A Schur complement for hard-core bosons on a graph of seven sites and twelve bonds

The bonds ⟨ij⟩ are 1–2, 2–3, 2–4, 2–5, 2–6, 2–7, 3–4, 3–7, 4–7, 5–6, 5–7, 6–7. N bosons, at most one to a site, have H = Σ [V nᵢnⱼ − t(bᵢ†bⱼ + bⱼ†bᵢ)]. Enclose the lowest eigenvalue E₀ for
  (a) N = 3; t = 1; V = −4
  (b) N = 3; t = 1 on 1–2, 2–7 and 2 elsewhere; V = 8 on 2–7 and 6 elsewhere

Bounds, including intermediate ones, are rounded outwards (lower ones down, upper ones up). Percentages come from the rounded numbers as printed.

(a) No off-diagonal element is positive, so by Perron–Frobenius some ground state is nonnegative and has every symmetry. Up to the site permutations (3 5 4 6) and (3 4), the amplitudes (with their weights) are ψ₁ on 1110000 (4), ψ₂ on 1100001 (1), ψ₃ on 1011000 (2), ψ₄ on 1010100 (4), ψ₅ on 1010001 (4), ψ₆ on 0111000 (2), ψ₇ on 0110100 (4), ψ₈ on 0110001 (4), ψ₉ on 0011100 (4), ψ₁₀ on 0011001 (2), ψ₁₁ on 0010101 (4). The weight w counts the configurations that share an amplitude. H is symmetric for the squared norm Σ wψ², and ⟨H⟩ = Σ wψ(Hψ)/Σ wψ². On the amplitudes, H acts as
  (Hψ)₁ = −9ψ₁ − ψ₂ − ψ₃ − 2ψ₄ − ψ₅
  (Hψ)₂ = −4ψ₁ − 8ψ₂ − 4ψ₅
  (Hψ)₃ = −2ψ₁ − 4ψ₃ − 2ψ₅ − ψ₆
  (Hψ)₄ = −2ψ₁ − 2ψ₄ − 2ψ₅ − ψ₇
  (Hψ)₅ = −ψ₁ − ψ₂ − ψ₃ − 2ψ₄ − 5ψ₅ − ψ₈
  (Hψ)₆ = −ψ₃ − 12ψ₆ − 2ψ₈ − 2ψ₉ − ψ₁₀
  (Hψ)₇ = −ψ₄ − 10ψ₇ − 2ψ₈ − 2ψ₉ − ψ₁₁
  (Hψ)₈ = −ψ₅ − ψ₆ − 2ψ₇ − 13ψ₈ − ψ₁₀ − 2ψ₁₁
  (Hψ)₉ = −ψ₆ − 2ψ₇ − 5ψ₉ − ψ₁₀ − 2ψ₁₁
  (Hψ)₁₀ = −ψ₆ − 2ψ₈ − 2ψ₉ − 12ψ₁₀
  (Hψ)₁₁ = −ψ₇ − 2ψ₈ − 2ψ₉ − 10ψ₁₁

Single out ψ₈, which has the lowest diagonal entry. Call its index a, and write Hₐₖ for the coefficient of ψₖ in (Hψ)ₐ. The block Q of the other amplitudes has no positive off-diagonal element. So for any positive vector u, it exceeds the diagonal matrix of the ratios dₖ = (Qu)ₖ/uₖ by a sum of squares. Eliminating those amplitudes then proves H ≥ E, if E is below every dₖ and Σₖ HₐₖHₖₐ/(dₖ − E) ≤ Hₐₐ − E. With u = (1, …, 1) the ratios are −14, −16, −9, −7, −10, −16, −14, −11, −15, −13, and E = −17.52 passes:
  1/(−10 + 17.52) + 2/(−16 + 17.52) + 4/(−14 + 17.52) + 2/(−15 + 17.52) + 4/(−13 + 17.52) ≤ 4.2638 ≤ −13 + 17.52 = 4.52.

With u = (2, 2, 2, 1, 2, 10, 6, 4, 9, 6) the ratios are −13, −16, −13, −16, −9, −139/10, −25/2, −63/4, −14, −37/3, and E = −16.58 passes:
  1/(−9 + 16.58) + 2/(−139/10 + 16.58) + 4/(−25/2 + 16.58) + 2/(−14 + 16.58) + 4/(−37/3 + 16.58) ≤ 3.5757 ≤ −13 + 16.58 = 3.58.

For an upper bound, ψ = (1, 1, 1, 1, 2, 12, 8, 16, 5, 12, 8) has Hψ = (−15, −20, −22, −16, −31, −199, −131, −266, −81, −198, −130) and ⟨H⟩ = (−60 − 20 − 44 − 64 − 248 − 4776 − 4192 − 17024 − 1620 − 4752 − 4160)/(4 + 1 + 2 + 4 + 16 + 288 + 256 + 1024 + 100 + 288 + 256) ≤ −16.5073. Second-order perturbation theory, Hₐₐ − Σₖ HₐₖHₖₐ/(Hₖₖ − Hₐₐ), gives −13 − 1/8 − 2 − 4/3 − 2 − 4/3 ≈ −19.792, provably too low.

Hence −16.58 ≤ E₀ ≤ −16.5073, a gap of 1.6% of the trial energy's depth below the best unsymmetrized configuration (at −12). Numerically (uncertified) E₀ ≈ −16.5141, so the lower bound has 91% of the slack.

(b) Now
  (Hψ)₁ = 10ψ₁ − 2ψ₂ − 2ψ₃ − 4ψ₄ − ψ₅
  (Hψ)₂ = −8ψ₁ + 14ψ₂ − 8ψ₅
  (Hψ)₃ = −4ψ₁ + 6ψ₃ − 4ψ₅ − ψ₆
  (Hψ)₄ = −4ψ₁ − 4ψ₄ − 4ψ₅ − ψ₇
  (Hψ)₅ = −ψ₁ − 2ψ₂ − 2ψ₃ − 4ψ₄ + 4ψ₅ − ψ₈
  (Hψ)₆ = −ψ₃ + 18ψ₆ − 4ψ₈ − 4ψ₉ − ψ₁₀
  (Hψ)₇ = −ψ₄ + 8ψ₇ − 4ψ₈ − 4ψ₉ − ψ₁₁
  (Hψ)₈ = −ψ₅ − 2ψ₆ − 4ψ₇ + 18ψ₈ − 2ψ₁₀ − 4ψ₁₁
  (Hψ)₉ = −2ψ₆ − 4ψ₇ + 4ψ₉ − 2ψ₁₀ − 4ψ₁₁
  (Hψ)₁₀ = −ψ₆ − 4ψ₈ − 4ψ₉ + 18ψ₁₀
  (Hψ)₁₁ = −ψ₇ − 4ψ₈ − 4ψ₉ + 8ψ₁₁

Single out ψ₄. With u = (4, 4, 4, 6, 1, 2, 1, 2, 1, 1) the ratios are 9/2, −6, −17/4, 1/2, 1, 3/2, −4, −4, 5, −6, and E = −7.46 passes:
  16/(9/2 + 7.46) + 16/(1/2 + 7.46) + 1/(3/2 + 7.46) ≤ 3.4595 ≤ −4 + 7.46 = 3.46.

For an upper bound, ψ = (7, 6, 5, 21, 10, 1, 2, 1, 1, 0, 1) has Hψ = (−46, −52, −39, −154, −74, 5, −14, −6, −10, −9, −2) and ⟨H⟩ = (−1288 − 312 − 390 − 12936 − 2960 + 10 − 112 − 24 − 40 − 8)/(196 + 36 + 50 + 1764 + 400 + 2 + 16 + 4 + 4 + 4) = −4515/619 ≤ −7.2940. Second-order perturbation theory gives −4 − 8/7 − 2 − 1/12 ≈ −7.226, provably too high.

Hence −7.46 ≤ E₀ ≤ −7.2940, a gap of 2.3% of the trial energy's depth below the best unsymmetrized configuration (at 0). Numerically E₀ ≈ −7.3085, so the lower bound has 91% of the slack.